The bottom of a frustrated band on an infinite decorated chain of four sites per cell

The operator cᵢ† puts a particle on site i. H is the sum of h over all shifts of the site numbers by multiples of 4. Enclose the lowest one-particle energy E₀ for
  (a) h = (−2c₁†c₄ + c₂†c₄ − c₃†c₄ + c₃†c₇ + c₄†c₆ + c₄†c₇ + h.c.) − c₁†c₁ + 2c₂†c₂ − c₃†c₃ + c₄†c₄
  (b) h = (c₁†c₄ + 2c₂†c₄ + 2c₃†c₄ + c₃†c₇ + 2c₄†c₆ − 2c₄†c₇ + h.c.) + c₂†c₂ + c₄†c₄
  (c) h = (−2c₁†c₄ − 2c₂†c₄ − 2c₃†c₄ + 2c₃†c₇ − 2c₄†c₆ − 2c₄†c₇ + h.c.) − c₁†c₁ + c₂†c₂ + c₃†c₃ − c₄†c₄
  (d) h = (−2c₁†c₄ − 2c₂†c₄ + c₃†c₄ + 2c₃†c₇ − 2c₄†c₆ + c₄†c₇ + h.c.) − c₁†c₁ + c₃†c₃

Bounds are rounded outwards (lower ones down, upper ones up). Percentages come from the rounded numbers as printed.

(a) For amplitudes that gain a phase z = exp(ik) per cell, H becomes
  [−1, 0, 0, −2]
  [0, 2, 0, 1 + z⁻¹]
  [0, 0, −1 + z + z⁻¹, −1 + z⁻¹]
  [−2, 1 + z, −1 + z, 1]
Making every hopping negative can only lower E₀, as replacing ψ by |ψ| shows. The least ratio Hψ/ψ of any positive ψ is then a lower bound (Barta). With all hoppings negative and z = 1, (2, 1, 5, 3) goes to (−8, −4, −21, −13), so E₀ ≥ −13/3 ≥ −4.34.

With the true signs, and x = cos k in [−1, 1], the leading minors of H + 4.1 are
  3.1
  18.91
  37.82x + 58.621 ≥ 20.801, least at x = −1
  −12.4x² + 150.282x + 166.2871 ≥ 3.6051, least at x = −1
The last is never negative and the others are positive, so by Sylvester's criterion E₀ ≥ −4.1. But det(H + 4) = −12x² + 138x + 144 is −6 at x = −1, so a level lies below −4.

Hence −4.1 ≤ E₀ ≤ −4, a gap of 2.4% of the upper bound's depth below the spectrum's mean (at 1/4). Numerically (uncertified) E₀ ≈ −4.0642, so the upper bound has 64% of the slack.

(b) Now H(z) is
  [0, 0, 0, 1]
  [0, 1, 0, 2 + 2z⁻¹]
  [0, 0, z + z⁻¹, 2 − 2z⁻¹]
  [1, 2 + 2z, 2 − 2z, 1]
With all hoppings negative and z = 1, (1, 2, 3, 3) goes to (−3, −10, −18, −18), so E₀ ≥ −6.

With the true signs, the leading minors of H + 4.9 are
  4.9
  28.91
  57.82x + 141.659 ≥ 83.839, least at x = −1
  −78.4x² + 290.138x + 383.5181 ≥ 14.9801, least at x = −1
So E₀ ≥ −4.9. But det(H + 4.8) = −76.8x² + 272.944x + 340.1856 is −9.5584 at x = −1, so a level lies below −4.8.

Hence −4.9 ≤ E₀ ≤ −4.8, a gap of 1.9% of the upper bound's depth below the spectrum's mean (at 1/2). Numerically E₀ ≈ −4.8401, so the lower bound has 60% of the slack.

(c) Now H(z) is
  [−1, 0, 0, −2]
  [0, 1, 0, −2 − 2z⁻¹]
  [0, 0, 1 + 2z + 2z⁻¹, −2 − 2z⁻¹]
  [−2, −2 − 2z, −2 − 2z, −1]
With all hoppings negative and z = 1, (3, 5, 8, 9) goes to (−21, −31, −60, −67), so E₀ ≥ −15/2 = −7.5.

With the true signs, the leading minors of H + 5.8 are
  4.8
  32.64
  130.56x + 221.952 ≥ 91.392, least at x = −1
  −153.6x² − 157.952x + 358.1696 ≥ 46.6176, least at x = 1
So E₀ ≥ −5.8. But det(H + 5.7) = −150.4x² − 169.428x + 308.2201 is −11.6079 at x = 1, so a level lies below −5.7.

Hence −5.8 ≤ E₀ ≤ −5.7, a gap of 1.8% of the upper bound's depth below the spectrum's mean (at 0). Numerically E₀ ≈ −5.7206, so the lower bound has 79% of the slack.

(d) Now H(z) is
  [−1, 0, 0, −2]
  [0, 0, 0, −2 − 2z⁻¹]
  [0, 0, 1 + 2z + 2z⁻¹, 1 + z⁻¹]
  [−2, −2 − 2z, 1 + z, 0]
With all hoppings negative and z = 1, (4, 7, 7, 9) goes to (−22, −36, −39, −50), so E₀ ≥ −39/7 ≥ −5.58.

With the true signs, the leading minors of H + 4.8 are
  3.8
  18.24
  72.96x + 105.792 ≥ 32.832, least at x = −1
  −121.6x² − 60.992x + 183.6416 ≥ 1.0496, least at x = 1
So E₀ ≥ −4.8. But det(H + 4.7) = −118.4x² − 70.168x + 155.2181 is −33.3499 at x = 1, so a level lies below −4.7.

Hence −4.8 ≤ E₀ ≤ −4.7, a gap of 2.1% of the upper bound's depth below the spectrum's mean (at 0). Numerically E₀ ≈ −4.7971, so the upper bound has 97% of the slack.